Enclosing the natural occupation numbers of HSAs

HSAs lies in the yz plane, with z pointing from S to As and H on the +y side. It has S–H = 1.38 Å, S–As = 2.13 Å and ∠HSAs = 106°. Ĥ is the Coulomb Hamiltonian of 12 electrons (38 more are frozen) in 9 orbitals: 15a′² 16a′² 17a′² 18a′² 6a″² 19a′² of Hartree–Fock (RHF) in cc-pVDZ, and the 3 virtual combinations closest to the STO-3G space. Its rounded integrals define a finite-basis problem, not the continuum one. Energies are in mEh, with totals counted from E(RHF) = −2632.247 Eh. The Fock levels are 15a′ −1000 (72% on S), 16a′ −722 (64% on As), 17a′ −545 (57% on S), 18a′ −433 (55% on S), 6a″ −414 (87% on S), 19a′ −290 (93% on As), 7a″ 54 (87% on As), 20a′ 268 (60% on As) and 21a′ 376. Percentages are uncertified weights of orbitals on atoms and, below, of vectors in excitations i → a of the RHF determinant (only the largest are listed).

ψ is the lowest of 1316 ¹A′ states (in Cs), and n₁ ≥ … ≥ n₉ are the eigenvalues of its spin-summed one-electron density matrix. Given sharp floors L under its energy and β under the next level, bound them from the energies E and occupations of trial states φ: configuration interaction truncated by excitation rank. Bounds are rounded outwards. Widths are taken from the printed bounds; other table entries, intermediate steps and diagnostics use unrounded values.

As an exception, sums of occupations come from their rounded bounds. The margin (±) from Weyl's inequality is rounded up.

The second ¹A′ level (94% 19a′² → 7a″²), rounded down, is β = 87. A verified Cholesky factorization of Ĥ − β plus a rank-one term proves that only ψ lies below it (this step needs the whole matrix, and is not timed below). A converged Temple bound gives L ≈ −57.9384. By Eckart, the angle between φ and ψ has sin²θ ≤ (E − L)/(β − L). Half of any orbital's occupation is a probability, sin²α, and no measurement separates two states by more than their angle, so α moves by at most θ. By min–max this holds for each n_k.

CISDT lies 1.7897 above L, so θ ≤ arcsin √(1.7897/144.938) ≈ 0.1114. Its n₇ = 0.0500 has α = 0.1588, so ψ's lies between 2 sin²(0.1588 − θ) and 2 sin²(0.1588 + θ), in [0.004, 0.143]. Its n₆ = 1.9686 has α = 1.4451, so ψ's lies between 2 sin²(1.4451 − θ) and 2 sin²(1.4451 + θ), in [1.889, 2]. Weyl's inequality with the trace distance gives only n₇ = 0.0500 ± 0.223, which does not even prove it positive. The last column divides by the uncertified true n₇ = 0.0565.
φ | dimension | ms to find φ | E − L | θ ≤ | true θ (uncertified) | n₆ of φ | of ψ | n₇ of φ | of ψ | width/n₇
RHF | 1 | <0.1 | 57.9 | 0.685 | 0.26 | 2 | [1.200, 2] | 0 | [0, 0.800] | 14
CISD | 106 | 2 | 3.43 | 0.155 | 0.052 | 1.9708 | [1.851, 2] | 0.0434 | [0, 0.178] | 3.2
CISDT | 396 | 17 | 1.79 | 0.112 | 0.034 | 1.9686 | [1.889, 2] | 0.0500 | [0.004, 0.143] | 2.5
CISDTQ | 891 | 130 | 0.0682 | 0.0217 | 0.0052 | 1.9660 | [1.953, 1.977] | 0.0561 | [0.042, 0.072] | 0.53
CISDTQ5 | 1216 | 270 | 0.00956 | 0.00813 | 0.0018 | 1.9659 | [1.9615, 1.9700] | 0.0564 | [0.051, 0.062] | 0.19

With CISDTQ5's θ ≤ 0.00813:
occupation | φ's natural orbital | in φ | α | in ψ
n₁ | 76% 15a′ | 1.9977 | 1.5365 | [1.9964, 1.9987]
n₂ | 48% 19a′ | 1.9870 | 1.4902 | [1.9842, 1.9896]
n₃ | 68% 16a′ | 1.9847 | 1.4832 | [1.9817, 1.9874]
n₄ | 41% 17a′ | 1.9733 | 1.4551 | [1.9694, 1.9770]
n₅ | 100% 6a″ | 1.9696 | 1.4472 | [1.9654, 1.9735]
n₆ | 74% 18a′ | 1.9659 | 1.4398 | [1.9615, 1.9700]
n₇ | 100% 7a″ | 0.0564 | 0.1687 | [0.051, 0.062]
n₈ | 99% 20a′ | 0.0342 | 0.1312 | [0.0301, 0.0386]
n₉ | 99% 21a′ | 0.0312 | 0.1253 | [0.0273, 0.0354]

The weak occupations, from n₇ on, add up to [0.108, 0.136], while 12 less the others gives [0.103, 0.142]. Between 0.02 and 1.98, a common rule for choosing active orbitals, lie n₄ to n₉, and provably no others. Lowering L by 0.1 would widen n₇ to [0.039, 0.077], by 1 to [0.014, 0.125] and by 10 to [0, 0.342].

Varying ∠HSAs, with new orbitals, CISDTQ5 gives:
∠HSAs | E − L | β − L | θ ≤ | n₆ of φ | of ψ | n₇ of φ | of ψ
90° | 0.0102 | 135 | 0.00870 | 1.9657 (18a′) | [1.9610, 1.9701] | 0.0560 (7a″) | [0.050, 0.062]
106° | 0.00956 | 145 | 0.00813 | 1.9659 (18a′) | [1.9615, 1.9700] | 0.0564 (7a″) | [0.051, 0.062]
120° | 0.00970 | 146 | 0.00814 | 1.9651 (18a′) | [1.9607, 1.9693] | 0.0586 (7a″) | [0.053, 0.065]
140° | 0.0105 | 137 | 0.00875 | 1.9610 (6a″) | [1.9560, 1.9658] | 0.0638 (7a″) | [0.057, 0.071]
160° | 0.0108 | 112 | 0.00983 | 1.9553 (17a′) | [1.949, 1.961] | 0.0706 (7a″) | [0.063, 0.079]